Lattice gas on a chain with the infinite-range repulsion 81(2/3)ʳ, altered at short range

Each site of an infinite chain holds at most one classical particle, and every pair at distance r costs V(r) = 81(2/3)ʳ, except that V(3) = 16. Bound the least energy per site, E₀, over all configurations of density θ = 1/5, 4/7, 2/3 or 5/7.

Bounds, including those on the terms of a sum, are rounded outwards (lower ones down, upper ones up). Gaps come from the printed bounds.

Number the particles along the chain. The distance from one to its k-th successor is an integer with mean k/θ. If a potential U is convex, Jensen's inequality says that it costs least when that distance takes only the two nearest integers. Summing over k gives Hubbard's lower bound.

Here V = 54, 36, 16, 16, 32/3, 64/9, … is not convex, as its second difference is −2 at r = 2 and −16/3 at r = 4. The greatest convex U below V differs from it in U(2) = 35, U(4) = 352/27 and U(5) = 272/27.

Another bound treats distances below R exactly, by a linear program over the frequencies of R-site windows. The positive tail can be dropped, or kept as a convex potential by extending it linearly inwards. For R = 4 the extension is 32, 80/3 and 64/3 at r = 1, 2 and 3, which leaves 22, 28/3 and −16/3 for the windows. Hubbard's bound on the convex part is then added to theirs.

At θ = 1/5, k = 1 costs at least U(5) ≥ 10.0740 per particle. Each further step in k adds 5 to the distances, and all those terms add at least 1.6176. The sum, times θ, gives E₀ ≥ 2.3383. The most even pattern, 10000 repeated, has E ≤ 2.4569. Repeating 100100000100000 does better, with E ≤ 2.3811. So Hubbard's bound leaves a gap of 1.8% of that energy. The table gives the lower bounds from windows, with their gaps.

R | tail dropped | tail kept
4 | 0 (100%) | 1.3902 (42%)
6 | 1.0666 (55%) | 2.3383 (1.8%)
8 | 1.9555 (18%) | 2.3383 (1.8%)
10 | 2.0740 (13%) | 2.3695 (0.49%)

So 2.3695 ≤ E₀ ≤ 2.3811.

At θ = 4/7, k = 1 to 4 cost at least (U(1) + 3U(2))/4 = 39.75, (U(3) + U(4))/2 ≥ 14.5185, (3U(5) + U(6))/4 ≥ 9.3333 and U(7) ≥ 4.7407 per particle. Each further 4 in k adds 7 to the distances, and all those terms add at least 4.6636. The sum, times θ, gives E₀ ≥ 41.717. The most even pattern, 1101010 repeated, has E ≤ 43.247. Domains that repeat 110110010 on 9/14 and 11010 on 5/14 of the chain do better, with E ≤ 43.004. So Hubbard's bound leaves a gap of 3.0%.

R | tail dropped | tail kept
4 | 27.428 (36%) | 42.040 (2.2%)
6 | 35.396 (18%) | 42.680 (0.75%)
8 | 39.479 (8.2%) | 42.918 (0.20%)
10 | 41.488 (3.5%) | 42.962 (0.098%)

So 42.962 ≤ E₀ ≤ 43.004.

At θ = 2/3, k = 1 to 2 cost at least (U(1) + U(2))/2 = 44.5 and U(3) = 16 per particle. Each further 2 in k adds 3 to the distances, and all those terms add at least 27.274. The sum, times θ, gives E₀ ≥ 58.516. The most even pattern, 110 repeated, has E ≤ 60.036. No period of up to 18 sites does better. So Hubbard's bound leaves a gap of 2.5%.

R | tail dropped | tail kept
4 | 40.666 (32%) | 60.035 (0.0017%)
6 | 49.555 (17%) | 60.035 (0.0017%)
8 | 55.876 (6.9%) | 60.035 (0.0017%)
10 | 58.334 (2.8%) | 60.035 (0.0017%)

So 60.035 ≤ E₀ ≤ 60.036, which meet to within rounding.

At θ = 5/7, k = 1 to 5 cost at least (3U(1) + 2U(2))/5 = 46.4, (U(2) + 4U(3))/5 = 19.8, (4U(4) + U(5))/5 ≥ 12.4444, (2U(5) + 3U(6))/5 ≥ 8.2962 and U(7) ≥ 4.7407 per particle. Each further 5 in k adds 7 to the distances, and all those terms add at least 6.3041. The sum, times θ, gives E₀ ≥ 69.989. The most even pattern, 1110110 repeated, has E ≤ 72.366. Repeating 11110110110110 does better, with E ≤ 72.116. So Hubbard's bound leaves a gap of 2.9%.

R | tail dropped | tail kept
4 | 47.714 (34%) | 71.603 (0.71%)
6 | 60.666 (16%) | 71.942 (0.24%)
8 | 67.142 (6.9%) | 72.097 (0.026%)
10 | 69.941 (3.0%) | 72.114 (0.0028%)

So 72.114 ≤ E₀ ≤ 72.116.

The linear programs took 0.7 s.